The best order of 7 unequal ions on a ring

7 classical particles move on a circle of radius 1: 1 of kind A (charge q = 2), 1 of kind B (charge q = 3), 2 of kind C (charge q = 4), 2 of kind D (charge q = 6) and 1 of kind E (charge q = 9). A pair at chord distance r adds qq′/r. Find the order in the ground state, and enclose its energy E₀.

Bounds, including the cost of other orders, are rounded outwards (lower ones down, upper ones up), and the closest rival's energy down and its slack up. Percentages come from the printed bounds.

Clusters first. Each pair is best off diametrically opposite, which gives AB 1 × 3, AC 2 × 4, AD 2 × 6, AE 1 × 9, BC 2 × 6, BD 2 × 9, BE 1 × 13.5, CC 1 × 8, CD 4 × 12, CE 2 × 18, DD 1 × 18, DE 2 × 27. So E₀ ≥ 239.5. The sum of a triple's three such pair energies has the minimum (certified as below) ABC 14.893 (×2), ABD 20.409 (×2), ABE 28.524 (×1), ACC 18.276 (×1), ACD 24.912 (×4), ACE 34.671 (×2), ADD 33.750 (×1), ADE 46.755 (×2), BCC 23.051 (×1), BCD 30.938 (×4), BCE 42.503 (×2), BDD 41.122 (×1), BDE 56.052 (×2), CCD 36.823 (×2), CCE 50.162 (×1), CDD 48.317 (×2), CDE 65.133 (×4), DDE 82.851 (×1). Each pair lies in 5 triples, and dividing the total by 5 gives E₀ ≥ 272.50. The 35 clusters of 4, divided by 10, give 298.65. The 21 clusters of 5, divided by 10, give 320.62.

In a fixed cyclic order a pair's angle θ stays between 0 and 2π, and with r = 2 sin(θ/2) its energy has a second derivative of at least (1/8)qq′. Under shifts δ with Σqδ = 0, the pairs' Taylor terms ½ × (1/8)qq′(δ − δ′)² add up to (17/8)Σqδ², as Σq = 34. So trial angles with net torques G (per radian) bound their whole order by E ≥ E_trial − Σ (2/17)G²/q. Take ADCCDBE at 0, 45.03, 98.46, 144.85, 198.29, 248.24, 306.87 degrees. For each later particle, a row gives the distance, the pair energy and the torque on that particle, each calculated from the angles.
A₁ | 0.7659, 15.66885278, 18.89998 | 1.5147, 5.281664, 2.27709 | 1.9066, 4.19585183, 0.66449 | 1.9746, 6.07724614, −0.48916 | 1.6557, 3.62378106, −1.22766 | 0.8944, 20.12464775, −20.12469
D₂ | 0.8991, 26.69318977, 26.51945 | 1.5301, 15.68558127, 6.6019 | 1.9458, 18.50144299, 2.19871 | 1.9591, 9.18782019, −0.94341 | 1.5112, 35.73201581, −15.48694
C₃ | 0.7877, 20.31169833, 23.70108 | 1.5302, 15.68442916, 6.60025 | 1.9309, 6.21486562, 0.83903 | 1.9388, 18.56772798, −2.35004
C₄ | 0.8993, 26.68856216, 26.50909 | 1.5694, 7.64601712, 3.01977 | 1.9754, 18.22386877, 1.44156
D₅ | 0.8444, 21.31576181, 22.88196 | 1.624, 33.25198226, 11.95139
B₆ | 0.9792, 27.57292444, 24.55212
particle | G | slack
A₁ | −0.00005 | 1.47×10⁻¹⁰
D₂ | 0.01027 | 2.07×10⁻⁶
C₃ | 0.00622 | 1.14×10⁻⁶
C₄ | −0.00295 | 2.56×10⁻⁷
D₅ | −0.01446 | 4.10×10⁻⁶
B₆ | 0.01757 | 1.21×10⁻⁵
E₇ | −0.0166 | 3.60×10⁻⁶
The rows' pair energies sum to 54.97204356 + 105.80005003 + 60.77872109 + 52.55844805 + 54.56774407 + 27.57292444. The minimum for ADCCDBE is therefore in [356.249907, 356.249932].

trial for ADCCDBE | lower | upper | gap/E₀
equal spacing | 345 | 358 | 3.6%
equilibrium rounded to 5° | 354.3 | 356.6 | 0.65%
equilibrium rounded to 1° | 356.15 | 356.26 | 0.031%
equilibrium rounded to 0.1° | 356.2469 | 356.2503 | 0.00095%
Measured from the final upper bound, the cluster bounds leave 33%, 24%, 16% and 10%.

The closest rival, ADCDCBE, taken at 0, 45.08, 98.9, 152.66, 206.11, 248.85, 306.89, has the torques 0.0031, −0.0029, 0.0061, 0.0056, −0.0062, 0.0048, −0.0104, so it can't go below its energy less its slack, 356.25237 − 0.00001 = 356.25236. Certifying all 90 orders (up to rotation and reflection) at their equilibria, in interval arithmetic, took 0.2 s. The table has the lowest 14 and the highest two.
rank | order | spacings, each to the nearest degree | E, at least
1 | ADCCDBE | 45, 53, 46, 53, 50, 59, 53 | 356.249928
2 | ADCDCBE | 45, 54, 54, 53, 43, 58, 53 | 356.25237
3 | ACDCDBE | 38, 53, 54, 54, 50, 59, 52 | 356.2778
4 | ADBDCCE | 45, 49, 49, 53, 47, 63, 53 | 356.2936
5 | ADCDBCE | 45, 54, 54, 49, 43, 63, 53 | 356.3385
6 | ADBECCD | 44, 50, 59, 63, 47, 53, 44 | 356.354
7 | ACDBDCE | 38, 53, 49, 49, 54, 63, 52 | 356.365
8 | ADDCCBE | 45, 62, 54, 46, 42, 58, 53 | 356.391
9 | ACDDCBE | 38, 54, 62, 54, 43, 58, 52 | 356.392
10 | ADCBECD | 44, 53, 43, 58, 64, 54, 44 | 356.400
11 | ADCBDCE | 45, 53, 42, 49, 54, 64, 53 | 356.402
12 | ADBCDCE | 45, 49, 42, 53, 54, 64, 53 | 356.404
13 | ACCDDBE | 38, 46, 54, 62, 50, 59, 52 | 356.416
14 | ACEBDCD | 38, 63, 59, 50, 54, 54, 44 | 356.439
89 | ABDEDCC | 33, 48, 72, 72, 54, 46, 36 | 357.55
90 | ABCDEDC | 32, 41, 53, 72, 72, 53, 36 | 357.65
The first equilibrium's energy is at most 356.249929. So 356.249928 ≤ E₀ ≤ 356.249929, and the ground state is ADCCDBE. Any inequivalent order costs at least 0.0024 more, about 0.00067% of E₀.